Anticommuting sets for six Majorana fermions with six couplings

The γᵢ are Hermitian, with γᵢγⱼ + γⱼγᵢ = 2δᵢⱼ, and act on 8 states, of both fermion parities. A string is a Hermitian product such as iγ₁γ₂, and squares to 1. Enclose the lowest eigenvalue E₀ of
  (a) H = −iγ₁γ₂ + iγ₃γ₅ + 4γ₁γ₃γ₄γ₆ + 3γ₂γ₃γ₄γ₆ + 4γ₂γ₄γ₅γ₆ − 4γ₃γ₄γ₅γ₆
  (b) H = iγ₁γ₂ − iγ₃γ₅ + γ₁γ₃γ₄γ₆ + γ₂γ₃γ₄γ₆ − γ₂γ₄γ₅γ₆ + γ₃γ₄γ₅γ₆
  (c) H = −2iγ₁γ₂ + iγ₃γ₅ + 3γ₁γ₃γ₄γ₆ − 4γ₂γ₃γ₄γ₆ − 4γ₂γ₄γ₅γ₆ + 2γ₃γ₄γ₅γ₆

Bounds are rounded outwards (lower ones down, upper ones up). Percentages come from the rounded numbers as printed.

(a) Giving each term its own lowest eigenvalue, E₀ ≥ −17. These terms anticommute:
  iγ₁γ₂ with γ₁γ₃γ₄γ₆, γ₂γ₃γ₄γ₆, γ₂γ₄γ₅γ₆
  iγ₃γ₅ with γ₁γ₃γ₄γ₆, γ₂γ₃γ₄γ₆, γ₂γ₄γ₅γ₆
  γ₁γ₃γ₄γ₆ with γ₂γ₃γ₄γ₆, γ₃γ₄γ₅γ₆
  γ₂γ₃γ₄γ₆ with γ₂γ₄γ₅γ₆, γ₃γ₄γ₅γ₆
  γ₂γ₄γ₅γ₆ with γ₃γ₄γ₅γ₆
A sum Σ aP of mutually anticommuting strings squares to Σ a², so it is at least −√(Σ a²). Splitting the terms into such groups,
  iγ₃γ₅ + 4γ₁γ₃γ₄γ₆ ≥ −√(1 + 16) = −√17
  3γ₂γ₃γ₄γ₆ + 4γ₂γ₄γ₅γ₆ − 4γ₃γ₄γ₅γ₆ ≥ −√(9 + 16 + 16) = −√41
  −iγ₁γ₂ ≥ −1
and E₀ ≥ −1 − √17 − √41 ≥ −11.5263.

Putting a = ⟨P⟩ gives Σ⟨P⟩² ≤ 1 on any such set. These inequalities can be added with weights, even where the sets overlap. The weighted sets
  1 × {iγ₁γ₂, γ₁γ₃γ₄γ₆, γ₂γ₃γ₄γ₆}
  1 × {iγ₃γ₅, γ₁γ₃γ₄γ₆, γ₂γ₃γ₄γ₆}
  1 × {γ₁γ₃γ₄γ₆, γ₂γ₃γ₄γ₆, γ₃γ₄γ₅γ₆}
  3 × {γ₂γ₃γ₄γ₆, γ₂γ₄γ₅γ₆, γ₃γ₄γ₅γ₆}
add up to ⟨iγ₁γ₂⟩² + ⟨iγ₃γ₅⟩² + 3⟨γ₁γ₃γ₄γ₆⟩² + 6⟨γ₂γ₃γ₄γ₆⟩² + 3⟨γ₂γ₄γ₅γ₆⟩² + 4⟨γ₃γ₄γ₅γ₆⟩² ≤ 6. By Cauchy–Schwarz, with each squared coupling divided by its coefficient in that sum,
  ⟨H⟩² ≤ 6·(1 + 1 + 16/3 + 9/6 + 16/3 + 16/4) = 109,
so E₀ ≥ −√109 ≥ −10.4404.

For an upper bound, start from the uniform mixture with γ₁γ₃γ₄γ₆ = γ₂γ₄γ₅γ₆ = −1. With c = cos θ and s = sin θ, U = exp(iθG/2) has U†PU = cP + i·sPG if P anticommutes with G. Apply U in turn for
  G = iγ₁γ₅, c₁ = 15/17, s₁ = −8/17
  G = iγ₃γ₅, c₂ = 12/13, s₂ = 5/13
Only products of the fixed strings have nonzero means in the starting state, so ⟨iγ₁γ₂⟩ = ⟨iγ₃γ₅⟩ = 0, ⟨γ₁γ₃γ₄γ₆⟩ = ⟨γ₂γ₄γ₅γ₆⟩ = −c₁c₂ = −180/221, ⟨γ₂γ₃γ₄γ₆⟩ = −c₁s₂ = −75/221, ⟨γ₃γ₄γ₅γ₆⟩ = −s₁ = 8/17. This gives ⟨H⟩ = 4·(−180/221) + 3·(−75/221) + 4·(−180/221) − 4·(8/17) = −2081/221 ≤ −9.4162.

Hence −10.4404 ≤ E₀ ≤ −9.4162, a gap of 11% of the trial energy's depth below the spectrum's mean (at 0). Numerically (uncertified) E₀ ≈ −9.4340, so the lower bound has 98% of the slack.

(b) Term by term, E₀ ≥ −6. Grouping the terms,
  −iγ₃γ₅ + γ₁γ₃γ₄γ₆ ≥ −√(1 + 1) = −√2
  γ₂γ₃γ₄γ₆ − γ₂γ₄γ₅γ₆ + γ₃γ₄γ₅γ₆ ≥ −√(1 + 1 + 1) = −√3
  iγ₁γ₂ ≥ −1
and E₀ ≥ −1 − √2 − √3 ≥ −4.1463.

The weighted sets
  1 × {iγ₁γ₂, γ₁γ₃γ₄γ₆, γ₂γ₃γ₄γ₆}
  2 × {iγ₃γ₅, γ₁γ₃γ₄γ₆, γ₂γ₃γ₄γ₆}
  1 × {iγ₁γ₂, γ₂γ₃γ₄γ₆, γ₂γ₄γ₅γ₆}
  2 × {γ₂γ₃γ₄γ₆, γ₂γ₄γ₅γ₆, γ₃γ₄γ₅γ₆}
add up to 2⟨iγ₁γ₂⟩² + 2⟨iγ₃γ₅⟩² + 3⟨γ₁γ₃γ₄γ₆⟩² + 6⟨γ₂γ₃γ₄γ₆⟩² + 3⟨γ₂γ₄γ₅γ₆⟩² + 2⟨γ₃γ₄γ₅γ₆⟩² ≤ 6. By Cauchy–Schwarz,
  ⟨H⟩² ≤ 6·(1/2 + 1/2 + 1/3 + 1/6 + 1/3 + 1/2) = 14,
so E₀ ≥ −√14 ≥ −3.7417.

For an upper bound, start from the state with iγ₁γ₂ = iγ₄γ₆ = −1, iγ₃γ₅ = 1. Apply U in turn for
  G = iγ₁γ₅, c₁ = 4/5, s₁ = −3/5
  G = iγ₂γ₅, c₂ = 24/25, s₂ = −7/25
Then ⟨iγ₁γ₂⟩ = ⟨γ₃γ₄γ₅γ₆⟩ = −c₁c₂ = −96/125, ⟨iγ₃γ₅⟩ = c₁c₂ = 96/125, ⟨γ₁γ₃γ₄γ₆⟩ = s₁ = −3/5, ⟨γ₂γ₃γ₄γ₆⟩ = c₁s₂ = −28/125, ⟨γ₂γ₄γ₅γ₆⟩ = −s₁ = 3/5. This gives ⟨H⟩ = −96/125 − 96/125 − 3/5 − 28/125 − 3/5 − 96/125 = −3.728.

Hence −3.7417 ≤ E₀ ≤ −3.728, a gap of 0.37% of the trial energy's depth below the spectrum's mean (at 0). Numerically E₀ ≈ −3.74166, so the upper bound has all of the slack, but for rounding.

(c) Term by term, E₀ ≥ −16. Grouping the terms,
  −2iγ₁γ₂ + 3γ₁γ₃γ₄γ₆ ≥ −√(4 + 9) = −√13
  −4γ₂γ₃γ₄γ₆ − 4γ₂γ₄γ₅γ₆ + 2γ₃γ₄γ₅γ₆ ≥ −√(16 + 16 + 4) = −6
  iγ₃γ₅ ≥ −1
and E₀ ≥ −7 − √13 ≥ −10.6056.

The weighted sets
  1 × {iγ₁γ₂, γ₁γ₃γ₄γ₆, γ₂γ₃γ₄γ₆}
  1 × {iγ₃γ₅, γ₁γ₃γ₄γ₆, γ₂γ₃γ₄γ₆}
  1 × {iγ₁γ₂, γ₂γ₃γ₄γ₆, γ₂γ₄γ₅γ₆}
  2 × {γ₂γ₃γ₄γ₆, γ₂γ₄γ₅γ₆, γ₃γ₄γ₅γ₆}
add up to 2⟨iγ₁γ₂⟩² + ⟨iγ₃γ₅⟩² + 2⟨γ₁γ₃γ₄γ₆⟩² + 5⟨γ₂γ₃γ₄γ₆⟩² + 3⟨γ₂γ₄γ₅γ₆⟩² + 2⟨γ₃γ₄γ₅γ₆⟩² ≤ 5. By Cauchy–Schwarz,
  ⟨H⟩² ≤ 5·(4/2 + 1 + 9/2 + 16/5 + 16/3 + 4/2) = 541/6,
so E₀ ≥ −9.4957.

For an upper bound, start from the state with iγ₁γ₂ = iγ₄γ₆ = 1, iγ₃γ₅ = −1. Apply U in turn for
  G = iγ₁γ₅, c₁ = 3/5, s₁ = −4/5
  G = iγ₂γ₅, c₂ = 4/5, s₂ = 3/5
Then ⟨iγ₁γ₂⟩ = c₁c₂ = 12/25, ⟨iγ₃γ₅⟩ = ⟨γ₃γ₄γ₅γ₆⟩ = −c₁c₂ = −12/25, ⟨γ₁γ₃γ₄γ₆⟩ = s₁ = −4/5, ⟨γ₂γ₃γ₄γ₆⟩ = c₁s₂ = 9/25, ⟨γ₂γ₄γ₅γ₆⟩ = −s₁ = 4/5. This gives ⟨H⟩ = −2·(12/25) − 12/25 + 3·(−4/5) − 4·(9/25) − 4·(4/5) + 2·(−12/25) = −9.44.

Hence −9.4957 ≤ E₀ ≤ −9.44, a gap of 0.59% of the trial energy's depth below the spectrum's mean (at 0). Numerically E₀ ≈ −9.4868, so the upper bound has 84% of the slack. In the numerical ground state the sets have Σ⟨P⟩² ≈ 1.00, 1.00, 1.00, 1.00. Equality in the bound would need, among other things, ⟨γ₁γ₃γ₄γ₆⟩ ≈ −0.79, where that state has −0.74.